Moment hierarchy for the transverse-field Ising antiferromagnet on the bilayer Shastry–Sutherland lattice, J = (1, 1, 1), h = 1.5

Spins 1/2 with Pauli matrices X, Y, Z sit on the infinite bilayer Shastry–Sutherland lattice. Its 2D cell has eight sites (A1 to A8), and A2(0,1) is A2 shifted by (0,1) cells. Each cell's 24 bonds form three symmetry classes:
class 1, J₁ = 1: A1–A2, A1–A2(0,1), A1–A3, A1–A3(−1,0), A2–A4, A2–A4(−1,0), A3–A4, A3–A4(0,1), A5–A6, A5–A6(1,0), A5–A8, A5–A8(0,−1), A6–A7, A6–A7(0,−1), A7–A8, A7–A8(−1,0) (in a layer, making separate nets)
class 2, J₂ = 1: A1–A4(−1,1), A2–A3, A5–A7(1,−1), A6–A8 (in a layer, making dimers)
class 3, J₃ = 1: A1–A7, A2–A6, A3–A8, A4–A5 (rungs, making dimers)
H = Σ J ZᵢZⱼ − h Σ Xᵢ counts each bond once, with h = 1.5. Bound the ground-state energy per site, e.

Bounds and proved ranges are rounded outwards (lower ends down, upper ends up), and a tiny safety margin can shift even round values. Gaps and percentages come from the printed numbers.

Let z₁, z₂, z₃ be the means of ⟨ZZ⟩ over each class and x that of ⟨X⟩ over the sites. Then e = 2z₁ + 0.5 z₂ + 0.5 z₃ − 1.5 x. Squares give a first bound. Products are symmetrized, so that anticommuting strings cancel, and a string outside H is bounded by ±1.
Call A1 site 0 and A2, A3, A2(0,1), A3(−1,0), A4(−1,1), A7 sites 1 to 6, with T₁ = Z₀Z₁+Z₀Z₂+Z₀Z₃+Z₀Z₄, T₂ = Z₀Z₅, T₃ = Z₀Z₆ and T₄ = X₀. For V = −1.82 − 0.3 T₁ − 0.26 T₂ − 0.35 T₃ + T₄,
  0 ≤ V² = 3.3124 + 1.092 T₁ + 0.9464 T₂ + 1.274 T₃ − 3.64 T₄ + 0.09 T₁² + 0.156 T₁T₂ + 0.21 T₁T₃ − 0.6 T₁T₄ + 0.0676 T₂² + 0.182 T₂T₃ − 0.52 T₂T₄ + 0.1225 T₃² − 0.7 T₃T₄ + T₄².
On average T₁ = 4z₁, T₂ = z₂, T₃ = z₃, T₄ = x, T₁² ≤ 14 + 2z₂, T₁T₂ ≤ 2 + 2z₁, T₁T₃ ≤ 4, T₁T₄ = 0, T₂² = 1, T₂T₃ ≤ 1, T₂T₄ = 0, T₃² = 1, T₃T₄ = 0 and T₄² = 1, so 4.68 z₁ + 1.1264 z₂ + 1.274 z₃ − 3.64 x ≥ −7.0965.
Multiplying by 0.4121 gives e ≥ −2.92447 + R, with the remainder R = 0.07138 z₁ + 0.03582 z₂ − 0.02502 z₃ + 0.00005 x (rounded away from zero). Since z₁ ≥ −1, z₂ ≥ −1, z₃ ≤ 1 and x ≥ −1, R ≥ −0.13227. So e ≥ −3.0568.

Any state bounds e from above. These repeat a unit along the given cell vectors, perhaps with commuting or disjoint gates on top, so that interval arithmetic can evaluate them on the infinite lattice.
optimized unit | repeated by | e ≤
eight unentangled spins | (1,0) (0,1) | −2.2812
eight spins with 24 commuting gates exp(−iθSᶻSᶻ), one a bond, in local axes | (1,0) (0,1) | −2.2859
one 16-site cluster | (1,0) (0,2) | −2.2844
one 16-site cluster joined by four 4-site gates | (1,0) (0,2) | −2.2861

The matrix ⟨P†Q⟩ over any list of operators is positive semidefinite in every state. A ground state averaged over symmetries keeps its energy, so entries can be equated under translations and 16 point operations, and many vanish or coincide by spin symmetries and time reversal. Optimizing over the remaining entries, or moments, is a semidefinite program, whose dual certificate is verified in interval arithmetic. The list is centred on A1, with 1 included, and reach is the sum of an operator's sites' distances from the centre, in bonds. For example, with A1, A2, A4(−1,1), A7 as sites 0 to 3, the matrix's real part includes
P \ Q | Z₀ | Z₁ | Z₂ | Z₃ | iY₀
Z₀ | 1 | z₁ | z₂ | z₃ | x
Z₁ | z₁ | 1 | ⟨Z₁Z₂⟩ | ⟨Z₁Z₃⟩ | 0
Z₂ | z₂ | ⟨Z₁Z₂⟩ | 1 | ⟨Z₂Z₃⟩ | 0
Z₃ | z₃ | ⟨Z₁Z₃⟩ | ⟨Z₂Z₃⟩ | 1 | 0
iY₀ | x | 0 | 0 | 0 | 1

rung | operators added (how many) | moments | e ≥ | relative gap to −2.2861 | uncertified z₁, z₂, z₃, x | seconds
1 | X, Y, Z to reach 1 (21); H's own bond strings to reach 1 (6) | 43 | −2.3448 | 2.6% | −0.78, 0.64, −0.82, 0.46 | <0.1
2 | X, Y, Z to reach 3 (150); H's own bond strings to reach 3 (33) | 460 | −2.3184 | 1.4% | −0.82, 0.75, −0.84, 0.42 | 0.2
3 | other Pauli strings on bonds to reach 2 (72) | 1304 | −2.2911 | 0.22% | −0.84, 0.83, −0.84, 0.40 | 1
4 | H's own bond strings to reach 4 (45); other Pauli strings on bonds to reach 4 (360) | 4014 | −2.2880 | 0.083% | −0.85, 0.84, −0.85, 0.39 | 22

Starting from rung 3's −2.2911, each group of operators is either dropped or extended by one shell, and the extensions' gains were used to choose rung 4:
operators | e ≥ if dropped | next reach (how many) | moments | e ≥ if extended
X, Y, Z | −2.3004 | 4 (261) | 1929 | −2.2908
H's own bond strings | −2.2925 | 4 (45) | 1409 | −2.2909
other Pauli strings on bonds | −2.3184 | 3 (264) | 3099 | −2.2882
Dropping other Pauli strings on bonds costs most, 0.0273 or 546% of that rung's gap. Of the extensions that were run, that of other Pauli strings on bonds gains most, 0.0029 or 58% of that rung's gap.

Rung 4 raises the −3.0568 worked out above to −2.2880, with a separate certificate that isn't printed. So −2.2880 ≤ e ≤ −2.2861. Diagonalizing 16 sites with periods (1,1) (1,−1) gives an uncertified −2.2861. Minimizing and maximizing a mean under rung 3 and e ≤ −2.2861 bounds it too.
symmetry-averaged mean | rung 4, uncertified | best trial state | proved range
z₁ | −0.846 | −0.850 | −0.881 to −0.792
z₂ | 0.837 | 0.844 | 0.758 to 0.876
z₃ | −0.847 | −0.850 | not run
x | 0.394 | 0.388 | 0.346 to 0.457
ZZ on A1–A4(−1,0) (2 steps) | 0.841 | not run | 0.773 to 0.880
ZZ on A1–A6 (2 steps) | 0.842 | not run | 0.782 to 0.880
ZZ on A1–A5(−1,0) (3 steps) | −0.840 | not run | −0.880 to −0.768
ZZ on A1–A5 (3 steps) | −0.840 | not run | not run
ZZ on A1–A6(1,0) (4 steps) | 0.840 | not run | not run

At other values of h, rung 3 and a state with commuting gates, its repeating unit and angles chosen afresh for each row, give these bounds, beside the rung's uncertified means:
h | e ≥ | e ≤ | relative gap | z₁ | z₂ | z₃ | x | ZZ on A1–A4(−1,0)
0 | −2.0001 | −1.9999 | 0.010% | −1.00 | 1.00 | −1.00 | 0.00 | 1.00
0.5 | −2.0314 | −2.0312 | 0.0098% | −0.98 | 0.98 | −0.98 | 0.13 | 0.98
1 | −2.1270 | −2.1259 | 0.052% | −0.93 | 0.93 | −0.93 | 0.26 | 0.93
2 | −2.5305 | −2.5149 | 0.62% | −0.69 | 0.64 | −0.70 | 0.56 | 0.67
2.5 | −2.8506 | −2.8188 | 1.1% | −0.48 | 0.35 | −0.51 | 0.72 | 0.43
3.5 | −3.7093 | −3.6792 | 0.82% | −0.16 | −0.07 | −0.20 | 0.93 | 0.07